How a Zeeman field on C3 polarizes the rest of cyclopentadienone

Cyclopentadienone, C₅H₄O, is the planar ring C(O)–CH–CH–CH–CH, numbered 1 to 5 in that order, with O6 on C1. The ring atoms lie on a circle in the yz plane, with z pointing from its centre to C1 and numbers increasing from +z towards +y, and outside bonds are radial. Its bonds, and their symmetric copies, are C1–C2 = 1.51, C2–C3 = 1.35, C3–C4 = 1.49, C1–O6 = 1.21 and C–H = 1.09 Å. Ĥ is the Coulomb Hamiltonian of 6 π electrons (36 more are frozen) in 6 orbitals: π₁² π₂² π₃² of Hartree–Fock (RHF) in cc-pVDZ, and the 3 virtual π combinations closest to the STO-3G space. Its rounded integrals define a finite-basis problem, not the continuum one. Energies are in Eh, with totals counted from E(RHF) = −266.500 Eh. The Fock levels are π₁ −0.562 (37% on O6), π₂ −0.447 (28% on O6), π₃ −0.338 (33% each on C2 and C5), π₄ 0.112 (20% each on C1 and O6), π₅ 0.342 (33% each on C3 and C4) and π₆ 0.367 (43% on C1). Percentages are uncertified weights of orbitals on atoms and, below, of vectors in excitations i → a of the RHF determinant (only the largest are listed).

ψ is the lowest of 95 ¹A₁ states (in C₂v), with energy E₀. Let O_b be the π spin S_z on atom b, in Löwdin-orthogonalized projections of the valence STO-3G functions. Adding −εO_a to Ĥ, where a is C3, changes ⟨O_b⟩ by εR_b to first order. Bound R_b, first when b is O6. Bounds are rounded outwards. Widths are taken from the printed bounds; other table entries, intermediate steps and diagnostics use unrounded values.

As an exception, the self-response's ratio to the uncoupled one comes from the printed numbers. Its range is rounded outwards.

R_b = 2⟨f|K⁻¹|g⟩, where K = Ĥ − E₀, and f and g are O_aψ and O_bψ, both triplets. An untimed diagonalization, then verified, supplies ψ and the gap in K ⪰ Δ for each symmetry in which f has a part:
symmetry | states | lowest state | Δ | f consists of | ‖f‖ | ‖g‖ | ⟨f, g⟩
³A₁ | 93 | 67% π₂ → π₄ | 0.199 | 45% π₃ → π₅ and 32% π₂ → π₄ | 0.2781 | 0.3995 | −0.0131
³B₂ | 96 | 79% π₃ → π₄ | 0.143 | 48% π₂ → π₅ and 25% π₃ → π₄ | 0.2995 | 0 | 0

For any x and y, with residuals r = f − Kx and s = g − Ky, J = ⟨f, y⟩ + ⟨x, s⟩ is off by ⟨r|K⁻¹|s⟩. As ‖2K⁻¹ − 1/Δ‖ ≤ 1/Δ, R_b lies in 2J + (⟨r, s⟩ ± ‖r‖‖s‖)/Δ, summed over symmetries (Barnsley–Robinson). With x = y = 0 this is (−0.01312 ± 0.2781×0.3995)/0.199 ≈ [−0.63, 0.50]. Taking x = f/ω, with f's mean excitation energy ω = 0.227 and 0.272, and y likewise, gives −0.2135 + (−0.002019 ± 0.06391×0.1299)/0.199 ≈ [−0.266, −0.181]. Later rows make J stationary in larger spaces: the span of O_cψ over all atoms c, or excitations of the determinant. Widths are relative to the uncertified R_b = −0.229.
x and y | dimension | ms | 2J | centre shift | ± | R_b | relative width | R_a
x = y = 0 | 0 | 0.5 | 0 | −0.066 | 0.558 | [−0.63, 0.50] | 493% | [0.00, 2.04]
x ∝ f, y ∝ g | 2 | 0.5 | −0.2135 | −0.0101 | 0.0417 | [−0.266, −0.181] | 37% | [1.34, 1.86]
span of all O_cψ | 5 | 0.7 | −0.2283 | −0.0015 | 0.0197 | [−0.250, −0.210] | 17% | [1.42, 1.83]
singles | 9 | 0.7 | −0.154 | −0.138 | 0.518 | [−0.82, 0.23] | 459% | [1.14, 3.41]
up to doubles | 54 | 0.5 | −0.163 | −0.134 | 0.499 | [−0.80, 0.21] | 441% | [1.18, 3.42]
up to triples | 135 | 0.7 | −0.2262 | −0.0127 | 0.0399 | [−0.279, −0.199] | 35% | [1.59, 1.78]
up to quadruples | 180 | 0.7 | −0.2273 | −0.0096 | 0.0298 | [−0.267, −0.207] | 26% | [1.59, 1.76]

Pooling the symmetries, with one gap and total norms, would make the doubles' interval 2.2 times as wide. The 5 vectors made from the correlated ψ give an interval 25 times narrower than the 54 excitations of the determinant.

For all atoms, beside the uncertified sum over uncoupled RHF orbitals:
b | bonds from C3 | ⟨f, g⟩ | uncoupled | x ∝ f, y ∝ g | span of all O_cψ | first of all the trial spaces to fix the sign
C3 | 0 | 0.1670 | 0.375 | [1.34, 1.86] | [1.42, 1.83] | x ∝ f, y ∝ g
C2 | 1 | −0.1530 | −0.338 | [−1.81, −1.26] | [−1.80, −1.36] | x ∝ f, y ∝ g
C4 | 1 | −0.0124 | −0.011 | [−0.46, 0.07] | [−0.42, −0.01] | span of all O_cψ
C1 | 2 | 0.0039 | −0.004 | [0.03, 0.16] | [0.087, 0.122] | x ∝ f, y ∝ g
C5 | 2 | 0.0075 | 0.009 | [−0.03, 0.53] | [0.07, 0.52] | span of all O_cψ
O6 | 3 | −0.0131 | −0.032 | [−0.266, −0.181] | [−0.250, −0.210] | x ∝ f, y ∝ g

The signs provably alternate with the number of bonds. The uncoupled estimate has the wrong sign at C1. By the best bounds on R_a, the self-response is 4.24 to 4.70 times the uncoupled one.